The 0–0 Franck–Condon factor for ⁷⁹Br³⁵Cl → ⁷⁹Br³⁵Cl⁺

In the photoionization of ⁷⁹Br³⁵Cl, each electronic state has a vibrational Hamiltonian H = −B d²/dρ² + V on ρ = r/rₑ > 0, where r is the bond length and z = 1 − 1/ρ. In cm⁻¹, for the reduced mass 24.232 u, without rotation or electron spin:

⁷⁹Br³⁵Cl (¹Σ⁺): rₑ = 2.159 Å, B = 0.1492, V = 319200z² − 454000z³ − 628000z⁴ − 1822000z⁵ + 32000000z⁶, fitted to CCSD(T)/def2-TZVPP energies from 1.96 to 2.47 Å.
⁷⁹Br³⁵Cl⁺ (²Π): rₑ = 2.062 Å, B = 0.1636, V = 394600z² − 547000z³ − 719000z⁴ − 2253000z⁵ + 39000000z⁶, fitted to CCSD(T)/def2-TZVPP energies from 1.88 to 2.35 Å.

Outside those ranges each V is only made to keep a single well. These rounded numbers define the problem. Use energy bounds to enclose q, the squared overlap in r of the two exact ground states. All claims are about this model, not about experiment.

Bounds, including any figure marked "at least", are rounded outwards (lower ones down, upper ones up), with Eckart's ε − L and α rounded up, and β − L down. Percentages, ratios and ⟨V⟩ (as ε less the kinetic energy) come from the printed numbers, but ε − L for several functions does not.

If a trial state has energy ε, and L ≤ E₀ and ε < β ≤ E₁, then Eckart's inequality limits its angle α from the ground state: sin²α ≤ (ε − L)/(β − L), in radians. A better L is Temple's, ε − σ²/(β − ε), where σ² is the energy variance. Kratzer's potential D(z − η)² supplies a first L, and β, through its levels D(1 − η)²(1 − g/n²), with g = D/B and n = v + ½ + √(g + ¼).

For ⁷⁹Br³⁵Cl, V ≥ 240260(z − 0.00032)² − 0.1 (g = 1610300) gives L = 189.0, and V ≥ 241000(z − 0.0008)² − 1 gives β = 565.9. The state ρ^1459.08 exp(−1457ρ) has kinetic energy 0.1492·1457²/2917.16 = 108.574 and ⟨V⟩ ≈ 109.103, so ε ≤ 217.677. Then sin²α ≤ 28.7/376.9, and α ≤ 0.280. Its energy variance is 51.10, so Temple's bound is L = 217.529, which gives sin²α ≤ 0.148/348.3 and α ≤ 0.0207. On a grid, uncertified, α = 0.0055.

For ⁷⁹Br³⁵Cl⁺, V ≥ 300080z² (g = 1834200) gives L = 221.4, and V ≥ 302000(z − 0.0008)² − 1 gives β = 663.7. The state ρ^1550.05 exp(−1548ρ) has kinetic energy 0.1636·1548²/3099.1 = 126.500 and ⟨V⟩ ≈ 127.001, so ε ≤ 253.501. Then sin²α ≤ 32.2/442.3, and α ≤ 0.274. Its energy variance is 61.78, so Temple's bound is L = 253.350, which gives sin²α ≤ 0.151/410.3 and α ≤ 0.0192. On a grid, uncertified, α = 0.0052.

In r the trial states decay as exp(−674.84947r) and exp(−750.72745r), and peak at 2.1621 and 2.0647 Å. With I(n, k) = Γ(n)/kⁿ their overlap is

I(3010.13, 1425.57692)/√(I(2919.16, 1349.69894)·I(3101.1, 1501.4549)) ≈ 0.45004 ≈ cos 1.10399.

Angles between states obey the triangle inequality, so with Temple's bounds the exact states are 1.10399 ± 0.0399 apart, and 0.171 ≤ q ≤ 0.236. The table's later rows mix in neighbouring powers of ρ, equally on both sides, and θ is the angle between the two trial states.

functions | L from | ε − L of ⁷⁹Br³⁵Cl | α of ⁷⁹Br³⁵Cl | ε − L of ⁷⁹Br³⁵Cl⁺ | α of ⁷⁹Br³⁵Cl⁺ | θ | q | width/0.203022 | time
1 | Kratzer | 28.7 | 0.280 | 32.2 | 0.274 | 1.1040 | [0.00, 0.73] | 360% | –
1 | Temple | 0.148 | 0.0207 | 0.151 | 0.0192 | 1.10399 | [0.171, 0.236] | 32% | 6 ms
3 | Temple | 0.147 | 0.0206 | 0.151 | 0.0192 | 1.10400 | [0.171, 0.236] | 32% | 8 ms
5 | Temple | 6.79×10⁻⁵ | 0.000442 | 6.32×10⁻⁵ | 0.000393 | 1.1034089 | [0.2023, 0.2037] | 0.69% | 10 ms
7 | Temple | 2.42×10⁻⁶ | 8.34×10⁻⁵ | 1.94×10⁻⁶ | 6.88×10⁻⁵ | 1.1033966 | [0.20288, 0.20314] | 0.13% | 20 ms
9 | Temple | 1.95×10⁻⁸ | 7.49×10⁻⁶ | 1.59×10⁻⁸ | 6.23×10⁻⁶ | 1.10339596 | [0.202999, 0.203022] | 0.011% | 30 ms

Three functions gain almost nothing over one. From 1 to 9 functions the sum of Temple's two gaps shrinks 8400000-fold, but that of the angles, which go as their square roots, only 2900-fold. In the last row ⁷⁹Br³⁵Cl contributes 55% of the total. Harmonic states exp(−a(r − rₑ)²/2), with a₁ = 313.792 and a₂ = 365.266 Å⁻² and centres 0.097 Å apart, would give q = [2√(a₁a₂)/(a₁ + a₂)]·exp(−0.097²a₁a₂/(a₁ + a₂)) ≈ 0.203718, too high by at least 0.00069. In the Franck–Condon approximation, at least 79.6% of the transitions leave ⁷⁹Br³⁵Cl⁺ vibrationally excited. The nine functions put the zero-point energies in [217.63700, 217.63701] and [253.46016, 253.46017], so it changes by an amount in [35.82315, 35.82317] cm⁻¹.

Gaps and ratios use the printed bounds unless stated. Intermediate decimals and uncertified values are each rounded from full precision.